A stack of three layers of electrons

Fermions with the Coulomb interaction fill parallel planes, each with density 1/(πr_s²) and a neutralizing background in that plane, with no tunnelling. In Hartree units, we bound the ground-state energy per particle, ε, for d = 1, 2 and 4.

Layer | Height z | Charge | r_s | Flavours | Principal masses
1 | 0 | −1 | 3 | 6 | 5, 20
2 | d | −1 | 2 | 2 | 0.5, 4.5
3 | 2d | −1 | 2 | 2 | 0.5

Bounds on ε are rounded outwards (lower ones down, upper ones up). Gaps and the trial's gain come from the printed numbers.

A layer with ν flavours has kinetic energy at least t = 1/(ν m r_s²), and its Fermi sea has the exchange energy −8/(3π√ν r_s), with m the masses' geometric mean and exchange reduced by the ellipse. From above, each layer is independently a sea, a polarized sea or a crystal (a polarized determinant of Gaussians on a triangular lattice). Let x be its share of the particles.

Layer | Share x | t | Exchange | Best state | Kinetic | Potential
1 | 4/22 | 0.00185 | −0.112 | crystal | 0.0329 | −0.3377
2 | 9/22 | 0.0833 | −0.279 | polarized | 0.1667 | −0.3945
3 | 9/22 | 0.2500 | −0.300 | sea | 0.2500 | −0.3001
So Σxt = 0.1367 and ε ≤ −0.169.

From below (Onsager, Lieb–Narnhofer), smear each charge of layer i, and its background, over a ball of radius Rᵢ, and let zᵢⱼ be the layers' distances. By Newton's theorem that can only lower repulsion. The smeared energy is positive, once the self-energies 3x/(5R) are added. A sheet's potential is −2πn|z|, so unsmearing the backgrounds costs xᵢ⟨|zᵢⱼ + h − h′| − zᵢⱼ⟩/r_s,j² for each ordered pair of layers, h and h′ being heights in their balls. Within a layer that's 18xR/(35r_s²). For hollow shells 3/5 and 18/35 become 1/2 and 2/3.

d = 1 | 1 | 2 | 3
R | 1.86 | 1.57 | 1.65
R/r_s | 0.62 | 0.79 | 0.83
self-energy | 0.0587 | 0.1563 | 0.1488
own background | 0.0193 | 0.0826 | 0.0868
The overlap 2–3 (1.57 + 1.65 > 1) costs 0.0361, 1–2 (1.86 + 1.57 > 1) costs 0.0194 and 1–3 (1.86 + 1.65 > 2) costs 0.0021. So ε ≥ 0.1367 − 0.3638 − 0.1887 − 0.0576, which certifies −0.474.

d = 2 | 1 | 2 | 3
R | 2.41 | 1.84 | 1.94
R/r_s | 0.80 | 0.92 | 0.97
self-energy | 0.0453 | 0.1334 | 0.1265
own background | 0.0250 | 0.0968 | 0.1020
The overlap 2–3 (1.84 + 1.94 > 2) costs 0.0076 and 1–2 (2.41 + 1.84 > 2) costs 0.0067. The remaining overlap 1–3 costs less than 0.0001. So ε ≥ 0.1367 − 0.3052 − 0.2238 − 0.0144, which certifies −0.407.

d = 4 | 1 | 2 | 3
R | 3.1 | 2.1 | 2.2
R/r_s | 1.0 | 1.1 | 1.1
self-energy | 0.0352 | 0.1169 | 0.1116
own background | 0.0322 | 0.1105 | 0.1157
The overlap 1–2 (3.1 + 2.1 > 4) costs 0.0002. The remaining overlap 2–3 costs less than 0.0001. So ε ≥ 0.1367 − 0.2637 − 0.2584 − 0.0003, which certifies −0.386.

ε ≥ | d = 1 | d = 2 | d = 4
equal shells | −0.504 (R = 1.31) | −0.432 (R = 1.55) | −0.411 (R = 1.83)
unequal shells | −0.502 | −0.429 | −0.406
unequal balls | −0.474 | −0.407 | −0.386
best gap/0.306, the trial's gain over Σxt | 99.7% | 78% | 71%